Foreseeing from small pieces where a 2-RDM bound needs help: one C=C bond and one C–C σ bond of the molecule CCC1=C(F)C1

The molecule C₅H₇F (SMILES CCC1=C(F)C1, with its heavy atoms numbered from the left). Bond lengths in Å: C2–C3 1.47; C3–C4 1.29. We keep 6 electrons in 7 localized RHF/6-31G orbitals, and freeze the other 40. Filled in the mean field: 1 = σ(C3–C4), 2 = σ(C2–C3), 3 = π(C3–C4). Empty: 4 = π*(C3–C4), 5 = σ*(C2–C3), 6 = σ*(C3–C4), 7 = outer π(C3–C4). Outer orbitals lie beyond the valence shells.

H = Σ h_pq E_pq + ½ Σ (pq|rs)(E_pq E_rs − δ_qr E_ps), where E_pq = a_p†a_q + b_p†b_q, and a and b annihilate up and down electrons. Our bounds are for this finite model, defined by these rounded integrals, with h_pq = h_qp, (pq|rs) = (qp|rs) = (rs|pq) and all others zero. Repulsion integrals under 15 were replaced by their mean field. All energies are in millihartree.
h11 = −3427, h22 = −3020, h33 = −2595, h44 = −2317, h55 = −1957, h66 = −2139, h77 = −1572, h12 = −77, h15 = 19, h16 = −190, h23 = 3, h25 = 365, h26 = −11, h27 = 17, h34 = −223, h37 = 367, h45 = −1, h47 = 216, h56 = 122, h57 = 6, h67 = −7
(11|11) = 750, (11|22) = 399, (11|33) = 520, (11|44) = 516, (11|55) = 397, (11|66) = 684, (11|77) = 429, (22|22) = 703, (22|33) = 374, (22|44) = 398, (22|55) = 650, (22|66) = 426, (22|77) = 395, (33|33) = 468, (33|44) = 475, (33|55) = 362, (33|66) = 511, (33|77) = 399, (44|44) = 504, (44|55) = 387, (44|66) = 531, (44|77) = 405, (55|55) = 656, (55|66) = 424, (55|77) = 384, (66|66) = 678, (66|77) = 434, (77|77) = 412
(13|13) = 63, (14|14) = 25, (15|15) = 15, (16|16) = 148, (23|23) = 22, (24|24) = 28, (25|25) = 152, (26|26) = 23, (34|34) = 141, (36|36) = 28, (37|37) = 54, (45|45) = 22, (46|46) = 41, (47|47) = 63, (56|56) = 22, (67|67) = 15
(11|15) = 22, (11|25) = −99, (11|26) = 34, (11|37) = −97, (11|47) = −40, (22|15) = −21, (22|16) = 95, (22|25) = −24, (22|26) = −38, (22|27) = −17, (22|34) = 123, (22|37) = −61, (22|47) = −77, (22|56) = 20, (33|25) = −80, (33|37) = −68, (33|47) = −30, (44|25) = −88, (44|37) = −89, (44|47) = −35, (55|15) = −17, (55|16) = 95, (55|26) = −31, (55|27) = −17, (55|34) = 115, (55|37) = −65, (55|47) = −78, (55|56) = 21, (66|15) = 21, (66|25) = −110, (66|26) = 20, (66|37) = −111, (66|47) = −49, (77|16) = 51, (77|25) = −77, (77|34) = 64, (77|37) = −46, (77|47) = −53
(12|16) = 18, (13|17) = −15, (13|24) = 20, (13|45) = −15, (13|46) = 47, (14|36) = 26, (16|25) = −37, (16|34) = 109, (16|47) = −66, (17|46) = −16, (23|24) = 23, (23|35) = −15, (23|45) = −20, (24|35) = −18, (24|45) = −23, (24|46) = 15, (25|34) = −39, (25|37) = 38, (25|47) = 45, (25|56) = −16, (26|34) = −16, (26|56) = −18, (34|47) = −73, (35|45) = 16, (36|67) = −16, (37|47) = 31

We want to raise a lower bound on the energy E of the lowest singlet. In a large molecule, trying every condition would be too slow. Can small pieces of it, as in the method of increments, tell us which to add? The variational 2-RDM (two-electron reduced density matrix) lower bound, or bootstrap, is a semidefinite program. Its unknowns are the one- and two-body moments (expectation values), and it minimizes ⟨H⟩ under conditions that the true state meets. The moments that it finds, the minimizer, need not be those of any state. They can be taken real, and averaged over spin rotations. We start with the sum rules ⟨N⟩ = 6, ⟨E_pq N⟩ = 6⟨E_pq⟩ and ⟨S²⟩ = 0, and with ⟨O†O⟩ ≥ 0 for every O that removes two electrons (the P condition), adds two (Q) or moves one (G). At each step we try several further conditions, and keep the cheapest that gains at least half as much as the best.

For orbital 1, say, α1 = a1†a1, β1 = b1†b1, α1′ = 1 − α1, n1 = E11, m1 = 2 − n1, S1 is its spin, and z1, s1 and d1 project on zero, single and double occupation. A configuration lists the number of electrons in each orbital. The upper bound comes from a truncated configuration-interaction (CI) trial state, here multireference CISD (up to two electrons moved from 2220000 or 2202000), at −11230.081. Its main configurations, with their weights rounded down, are 2220000 95.1%, 2202000 2.7%, 1211010 0.77%, 2020200 0.48%, 0220020 0.25%, 2111100 0.14%. We build several such states with the help of full CI, which is affordable here, and pick one with a small error. Full CI also guides the search, by showing how much is left to gain. Numbers are computed in floating point unless they are called proved. Proved bounds are rounded outwards. Unproved energies and gains can be off by 1 in their last digit, as we round them so that they add up. Working uses the printed numbers, an expectation value given without working uses the unrounded moments, and a 0 may be a small number rounded.

We group each empty orbital with the filled one with which it has the largest exchange integral (pq|pq), which gives {1,6}, {2,5} and {3,4,7}. A piece is a few of these groups, with the other orbitals frozen at their mean-field occupations. P, Q and G are exact for two electrons or two holes, so the error starts with pairs of groups. We compare them with the lowest singlet of each such piece that has two to four empty orbitals.
piece | filled orbitals | largest integral that excites both | gap
{1,2,5,6} | σ(C3–C4) and σ(C2–C3) | (16|25) = −37 | 0.387
{1,3,4,6,7} | σ(C3–C4) and π(C3–C4) | (16|34) = 109 | 1.152
{2,3,4,5,7} | σ(C2–C3) and π(C3–C4) | (25|34) = −39 | 2.026
If these errors simply added, the whole bound's would be 3.565.

Step 1. P, Q and G give −11236.776, which leaves a gap of 6.695. We show a few of the moments, rounded, in units of 10⁻⁴. We mostly pick ones that differ a lot from the trial state's, or that a test below depends on.
moment | meaning | trial state | minimizer
d6 | σ*(C3–C4) doubly occupied | 30 | 43
m1m2 | holes in σ(C3–C4) times holes in σ(C2–C3) | 5 | 104
m2n4 | holes in σ(C2–C3) times electrons in π*(C3–C4) | 32 | 128
m2n5 | holes in σ(C2–C3) times electrons in σ*(C2–C3) | 234 | 323
S4·S6 | spin correlation of π*(C3–C4) and σ*(C3–C4) | −34 | −48
E21² | a pair from σ(C3–C4) to σ(C2–C3) | 18 | 66
E52² | a pair from σ(C2–C3) to σ*(C2–C3) | −1409 | −1606
Against the trial state, the minimizer changes the terms of H that move no electrons by +9.41. Among the others, it saves most on moving a pair from σ(C2–C3) to σ*(C2–C3) (−3.01), then two electrons from σ(C3–C4) and π(C3–C4) to π*(C3–C4) and σ*(C3–C4) (−2.82), then a pair from σ(C3–C4) to σ*(C3–C4) (−1.75).
With K = n4 + n5 + n6 + n7 electrons excited, ⟨K(K − 1)⟩/⟨K⟩ would be 1 for double excitations alone. It is 1.03 in the trial state and 1.44 in the minimizer, whose excitations come in larger bunches.

To find the numbered tests, we scan thousands of simple inequalities at the minimizer, and pick a few that it breaks, favouring short ones with a large estimated gain.

Erdahl's T1 condition is ⟨O†O + OO†⟩ ≥ 0 for any sum O of products of three annihilators. The three-body terms cancel.
(1) This tests the amplitude for moving a pair from σ(C3–C4) to σ(C2–C3) with the T1 operators u = a2b2a5, v = a1b1a5 and w = a3b3a5, writing (u,v) for ⟨u†v + vu†⟩.
(u,u) = ⟨α2β2α5 + α2′β2′α5′⟩ = ⟨½ n5 + z2 − ½ m2n5⟩ = ½(169) + 79 − ½(323) = 2
(v,v) = ⟨α1β1α5 + α1′β1′α5′⟩ = ⟨½ n5 + z1 − ½ m1n5⟩ = ½(169) + 41 − ½(79) = 86
(w,w) = ⟨α3β3α5 + α3′β3′α5′⟩ = ⟨½ n5 + z3 − ½ m3n5⟩ = ½(169) + 311 − ½(90) = 350.5
(u,v) = ⟨a2†b2†b1a1⟩ = ⟨½ E21²⟩ = ½(66) = 33
(u,w) = ⟨a3†b3†b2a2⟩ = ⟨½ E32²⟩ = ½(70) = 35
(v,w) = ⟨a3†b3†b1a1⟩ = ⟨½ E31²⟩ = ½(48) = 24
For O = 10u − 3v − w, (O,O) = 100(2) + 9(86) + 350.5 − 60(33) − 20(35) + 6(24) = −1211.5, which is impossible. The trial state gives 706.

(2) The spin of σ*(C3–C4) can't pair fully with σ(C3–C4) and π*(C3–C4) at once. They have spin j ≤ 1, and its product with a spin ½ is at least −(j + 1)/2. So S6·(S1 + S4) ≥ −s6.
⟨s6 + S1·S6 + S4·S6⟩ = 82 + (−49) + (−48) = −15, which is impossible. The trial state gives 5.4.

T2 is like T1, but for products of a creator followed by two annihilators. Braces limit O to some orbitals. Doublet or quartet limits O to that spin.
A condition's cost is its number of Lagrange multipliers: one for an equation or inequality, and r(r + 1)/2 for each spin block with r rows, which makes 3724 for P, Q and G. Its gain is the rise in the bound when we add it and solve again. Its gain in its piece is defined in the same way, for the piece made of its own orbitals, with the conditions kept so far that lie there.
condition | cost | gain in its piece | gain
T1 on {1,2,5,6} | 220 | 0.377 | 0.815
quartet T2 on {1,2,5,6} | 300 | 0.377 | 0.272
T1 on {1,3,4,6,7} | 875 | 0.782 | 0.798
T1 on {2,3,4,5,7} | 875 | 1.863 | 1.021
quartet T2 on {1,3,4,6,7} | 1275 | 0.941 | 1.149
quartet T2 on {2,3,4,5,7} | 1275 | 1.936 | 1.978
We keep T1 on {2,3,4,5,7}, and the gap falls to 5.674.

Step 2.
moment | meaning | trial state | minimizer
d6 | σ*(C3–C4) doubly occupied | 30 | 47
m1m2 | holes in σ(C3–C4) times holes in σ(C2–C3) | 5 | 89
m1n6 | holes in σ(C3–C4) times electrons in σ*(C3–C4) | 193 | 249
m2n6 | holes in σ(C2–C3) times electrons in σ*(C3–C4) | 10 | 109
E41E63 | electrons from σ(C3–C4) to π*(C3–C4) and from π(C3–C4) to σ*(C3–C4) | 115 | −77
⟨K(K − 1)⟩/⟨K⟩ is 1.37, against 1.03 in the trial state.

The negative eigenvalues of the whole T1 matrix, over spin orbitals, add up to −835 in those units, with most weight on products of the orbitals 136 (12%), 146 (8%), 236 (7%) and 245 (6%). Those of T2 add up to −4371, led by 4†16 (3%), 2†14 (2%), 6†36 (2%) and 6†46 (2%).

(3) An odd number of electrons in σ(C3–C4), π(C3–C4) and σ*(C3–C4) leaves a net spin. With Y = m1 + m3 − n6 − 1 and T = S1 + S3 + S6, Y + 2Tz is odd, so its square is at least 1, and averaging over rotations gives 3Y² + 4T² ≥ 3.
⟨Y²⟩ = ⟨1 − m1 − m3 + 3 n6 + 2 z1 + 2 z3 + 2 d6 + 2 m1m3 − 2 m1n6 − 2 m3n6⟩ = 10000 − 168 − 735 + 3(171) + 2(42) + 2(305) + 2(47) + 2(128) − 2(249) − 2(148) = 9860
⟨T²⟩ = ⟨¾ s1 + ¾ s3 + ¾ s6 + 2 S1·S3 + 2 S1·S6 + 2 S3·S6⟩ = ¾(85) + ¾(124) + ¾(77) + 2(−51) + 2(−49) + 2(30) = 74.5
⟨3Y² + 4T² − 3⟩ = 3(9860) + 4(74.5) − 30000 = −122, which is impossible. The trial state gives 31.

(4) W = 2 S1·S6 + S4·S6 vanishes unless σ*(C3–C4) has an unpaired electron. If only orbital 1 has one too, W ≥ −3/2, and if only 4 has, W ≥ −¾. If both have, W is ¾ in the quartet and −¾ ± ½√3 in the doublets. So, rounding down, W ≥ −(13/8) s6.
⟨(13/8) s6 + 2 S1·S6 + S4·S6⟩ = (13/8)(77) + 2(−49) + (−50) ≈ −22.9, which is impossible. The trial state gives 12.2.

T2′ extends T2 by letting each of its two squares add its own single annihilators, on any of the same orbitals, to O.
condition | cost | gain in its piece | gain
T1 on {1,2,5,6} | 220 | 0.377 | 0.806
T1 on {1,3,4,6,7} | 875 | 0.782 | 0.895
quartet T2 on {1,3,4,6,7} | 1275 | 0.941 | 1.250
quartet T2 on {2,3,4,5,7} | 1275 | 0.083 | 0.972
T2′ on {1,2,5,6} | 2928 | 0.387 | 1.167
We keep T1 on {1,2,5,6}, and the gap falls to 4.868.

Step 3.
moment | meaning | trial state | minimizer
d6 | σ*(C3–C4) doubly occupied | 30 | 43
m1m2 | holes in σ(C3–C4) times holes in σ(C2–C3) | 5 | 76
m2n6 | holes in σ(C2–C3) times electrons in σ*(C3–C4) | 10 | 82
S3·S6 | spin correlation of π(C3–C4) and σ*(C3–C4) | 19 | 30
E41E63 | electrons from σ(C3–C4) to π*(C3–C4) and from π(C3–C4) to σ*(C3–C4) | 115 | 12
⟨K(K − 1)⟩/⟨K⟩ is 1.36, against 1.03 in the trial state.

(5) The spin of π(C3–C4) can couple to σ*(C3–C4) only while that holds one electron, and S3·S6 is −¾ in a singlet and ¼ in a triplet. So S3·S6 ≤ ¼ s6.
⟨¼ s6 − S3·S6⟩ = ¼(81) − 30 = −9.75, which is impossible. The trial state gives 2.7.

We can ask that a few orbitals have a positive reduced density matrix, with only the electron numbers and spins that the other orbitals can complete. Its higher moments are new unknowns, shared with any other condition on those orbitals.
condition | cost | gain in its piece | gain
quartet T2 on {1,2,5,6} | 300 | 0.000 | 0.001
T1 on {1,3,4,6,7} | 875 | 0.782 | 0.827
density matrix of {1,2,5,6} | 902 | 0.010 | 1.009
quartet T2 on {1,3,4,6,7} | 1275 | 0.941 | 1.029
quartet T2 on {2,3,4,5,7} | 1275 | 0.083 | 0.720
We keep T1 on {1,3,4,6,7}, and the gap falls to 4.041.

Step 4.
moment | meaning | trial state | minimizer
z1 | σ(C3–C4) empty | 29 | 39
m1m2 | holes in σ(C3–C4) times holes in σ(C2–C3) | 5 | 73
m2n6 | holes in σ(C2–C3) times electrons in σ*(C3–C4) | 10 | 78
S1·S6 | spin correlation of σ(C3–C4) and σ*(C3–C4) | −47 | −53
E61E43 | electrons from σ(C3–C4) to σ*(C3–C4) and from π(C3–C4) to π*(C3–C4) | −1562 | −1664
Against the trial state, the minimizer changes the terms of H that move no electrons by +7.02. Among the others, it saves most on moving two electrons from σ(C3–C4) and π(C3–C4) to π*(C3–C4) and σ*(C3–C4) (−2.25), then two electrons from σ(C2–C3) and π(C3–C4) to π*(C3–C4) and σ*(C3–C4) (−1.12), then a pair from σ(C2–C3) to σ*(C2–C3) (−1.11).
⟨K(K − 1)⟩/⟨K⟩ is 1.31, against 1.03 in the trial state.

The negative eigenvalues of T1 add up to −520, led by 245 (8%), 136 (8%), 146 (7%) and 126 (6%). Those of T2 add up to −2478, led by 3†25 (3%), 4†25 (3%), 5†25 (2%) and 4†16 (2%).

(6) W = 8 S1·S6 + 5 S1·S3 vanishes unless σ(C3–C4) has an unpaired electron. If only orbital 6 has one too, W ≥ −6, and if only 3 has, W ≥ −15/4. If both have, W is 13/4 in the quartet and −27/4 or ¼ in the doublets. So W ≥ −(27/4) s1.
⟨(27/4) s1 + 8 S1·S6 + 5 S1·S3⟩ = (27/4)(86) + 8(−53) + 5(−39) = −38.5, which is impossible. The trial state gives 17.

condition | cost | gain in its piece | gain
quartet T2 on {1,2,5,6} | 300 | 0.000 | 0.000
quartet T2 on {1,3,4,6,7} | 1275 | 0.165 | 0.313
quartet T2 on {2,3,4,5,7} | 1275 | 0.083 | 0.521
T2′ on {1,2,5,6} | 2928 | 0.010 | 0.332
T2′ on {1,3,4,6,7} | 10455 | 0.366 | 0.391
T2′ on {2,3,4,5,7} | 10455 | 0.159 | 0.644
We keep quartet T2 on {2,3,4,5,7}, and the gap falls to 3.520.

Step 5.
moment | meaning | trial state | minimizer
m1m2 | holes in σ(C3–C4) times holes in σ(C2–C3) | 5 | 64
m1n6 | holes in σ(C3–C4) times electrons in σ*(C3–C4) | 193 | 224
m2n6 | holes in σ(C2–C3) times electrons in σ*(C3–C4) | 10 | 61
n4n6 | electrons in π*(C3–C4) times electrons in σ*(C3–C4) | 90 | 111
E61E43 | electrons from σ(C3–C4) to σ*(C3–C4) and from π(C3–C4) to π*(C3–C4) | −1562 | −1666
⟨K(K − 1)⟩/⟨K⟩ is 1.26, against 1.03 in the trial state.

(7) This tests the amplitude for moving two electrons from π(C3–C4) and π*(C3–C4) to σ(C3–C4) and σ*(C3–C4) with the T2 operators u = b4†a1a6, v = b6†a3a6 and w = b3†a1a2.
(u,u) = ⟨α1β4′α6 + α1′β4α6′⟩ = ⟨½ n6 + ¼ m1n4 − ¼ m1n6 − ¼ n4n6 + ⅓ S1·S4 + ⅓ S1·S6 + ⅓ S4·S6⟩ = ½(165) + ¼(124) − ¼(224) − ¼(111) + ⅓(23) + ⅓(−53) + ⅓(−38) ≈ 7.1
(v,v) = ⟨α3α6β6′ + α3′α6′β6⟩ = ⟨½ n6 − d6 + ⅔ S3·S6⟩ = ½(165) − 36 + ⅔(23) ≈ 62
(w,w) = ⟨α1α2β3′ + α1′α2′β3⟩ = ⟨½ m3 + ¼ m1m2 − ¼ m1m3 − ¼ m2m3 + ⅓ S1·S2 + ⅓ S1·S3 + ⅓ S2·S3⟩ = ½(711) + ¼(64) − ¼(117) − ¼(74) + ⅓(5) + ⅓(−39) + ⅓(−13) ≈ 308
(u,v) = ⟨−a1†b6†b4a3⟩ = ⟨−⅓ E13E64 − ⅙ E63E14⟩ = −⅓(−60) − ⅙(−6) = 21
(u,w) = ⟨−a6†b3†b4a2⟩ = ⟨−⅙ E32E64 − ⅓ E62E34⟩ = −⅙(41) − ⅓(−118) = 32.5
(v,w) = 0
For O = 10u − 3v − w, (O,O) = 100(7.1) + 9(62) + 308 − 60(21) − 20(32.5) + 6(0) = −334, which is impossible. The trial state gives 208.

condition | cost | gain in its piece | gain
density matrix of {1,2,5,6} | 902 | 0.010 | 0.737
quartet T2 on {1,3,4,6,7} | 1275 | 0.165 | 0.088
T2′ on {1,3,4,6,7} | 10455 | 0.366 | 0.173
T2′ on {2,3,4,5,7} | 10455 | 0.075 | 0.123
We keep the density matrix of {1,2,5,6}, and the gap falls to 2.783.

Step 6.
moment | meaning | trial state | minimizer
m1n6 | holes in σ(C3–C4) times electrons in σ*(C3–C4) | 193 | 219
m2m3 | holes in σ(C2–C3) times holes in π(C3–C4) | 36 | 73
m2n4 | holes in σ(C2–C3) times electrons in π*(C3–C4) | 32 | 77
n4n6 | electrons in π*(C3–C4) times electrons in σ*(C3–C4) | 90 | 102
E61E43 | electrons from σ(C3–C4) to σ*(C3–C4) and from π(C3–C4) to π*(C3–C4) | −1562 | −1662

The negative eigenvalues of T1 add up to −270, led by 136 (8%), 126 (7%), 245 (6%) and 125 (6%). Those of T2 add up to −1275, led by 4†34 (3%), 4†16 (3%), 4†25 (3%) and 3†34 (3%).

(8) This tests the amplitude for moving two electrons from π(C3–C4) and π*(C3–C4) to σ(C3–C4) and σ*(C3–C4) with the T2 operators u = b4†a1a6, v = b1†a1a3 and w = b3†a1a2.
(u,u) = ⟨α1β4′α6 + α1′β4α6′⟩ = ⟨½ n6 + ¼ m1n4 − ¼ m1n6 − ¼ n4n6 + ⅓ S1·S4 + ⅓ S1·S6 + ⅓ S4·S6⟩ = ½(161) + ¼(108) − ¼(219) − ¼(102) + ⅓(23) + ⅓(−52) + ⅓(−36) ≈ 5.6
(v,v) = ⟨α1β1′α3 + α1′β1α3′⟩ = ⟨½ m1 − z1 + ⅔ S1·S3⟩ = ½(162) − 36 + ⅔(−38) ≈ 19.7
(w,w) = ⟨α1α2β3′ + α1′α2′β3⟩ = ⟨½ m3 + ¼ m1m2 − ¼ m1m3 − ¼ m2m3 + ⅓ S1·S2 + ⅓ S1·S3 + ⅓ S2·S3⟩ = ½(705) + ¼(32) − ¼(109) − ¼(73) + ⅓(0) + ⅓(−38) + ⅓(−11) ≈ 299
(u,v) = ⟨−a6†b1†b4a3⟩ = ⟨−⅙ E13E64 − ⅓ E63E14⟩ = −⅙(−53) − ⅓(−6) ≈ 10.8
(u,w) = ⟨−a6†b3†b4a2⟩ = ⟨−⅙ E32E64 − ⅓ E62E34⟩ = −⅙(40) − ⅓(−94) ≈ 24.7
(v,w) = ⟨−a3†b3†b1a2⟩ = ⟨−½ E31E32⟩ = −½(−4) = 2
For O = 13u − 6v − w, (O,O) = 169(5.6) + 36(19.7) + 299 − 156(10.8) − 26(24.7) + 12(2) ≈ −348, which is impossible. The trial state gives 302.

condition | cost | gain in its piece | gain
quartet T2 on {1,3,4,6,7} | 1275 | 0.165 | 0.091
T2′ on {1,2,5,6} | 2928 | 0.000 | 0.000
T2′ on {1,3,4,6,7} | 10455 | 0.366 | 0.286
The last addition has raised the gain of T2′ on {1,3,4,6,7} from 0.173 to 0.286. We keep T2′ on {1,3,4,6,7}, and the gap falls to 2.497.

At four of the six steps, a condition with the largest gain in its piece also gained most in the whole. These six additions cost 14602. Leaving out each addition in turn would lose 0.013, 0.000, 0.000, 0.184, 0.850 and 0.286. So T1 on {1,3,4,6,7}, for one, could now be dropped. For comparison, P, Q and G would leave 1.804 with all of T1 at a cost of 6958, or 0.579 with all of T2′ at a cost of 74781.

For the conditions that we kept, the Lagrange multipliers write H as a constant plus terms with nonnegative expectation values (a sum-of-squares certificate, too long to print). Rounding them and the trial state, checking in exact arithmetic and rounding the result outwards proves −11232.579 ≤ E ≤ −11230.080.
Evaluating the certificate in the trial state shows where the remaining gap is, rounded so as to add up: 0.128 in P, 0.123 in Q, 1.276 in G, 0.057 in T1 on {2,3,4,5,7}, 0.001 in T1 on {1,3,4,6,7}, 0.327 in quartet T2 on {2,3,4,5,7}, 0.233 in the density matrix of {1,2,5,6} and 0.352 in T2′ on {1,3,4,6,7}. The other condition has under 0.001. Full CI gives −11230.547, so 0.466 of the gap is the trial state's own error.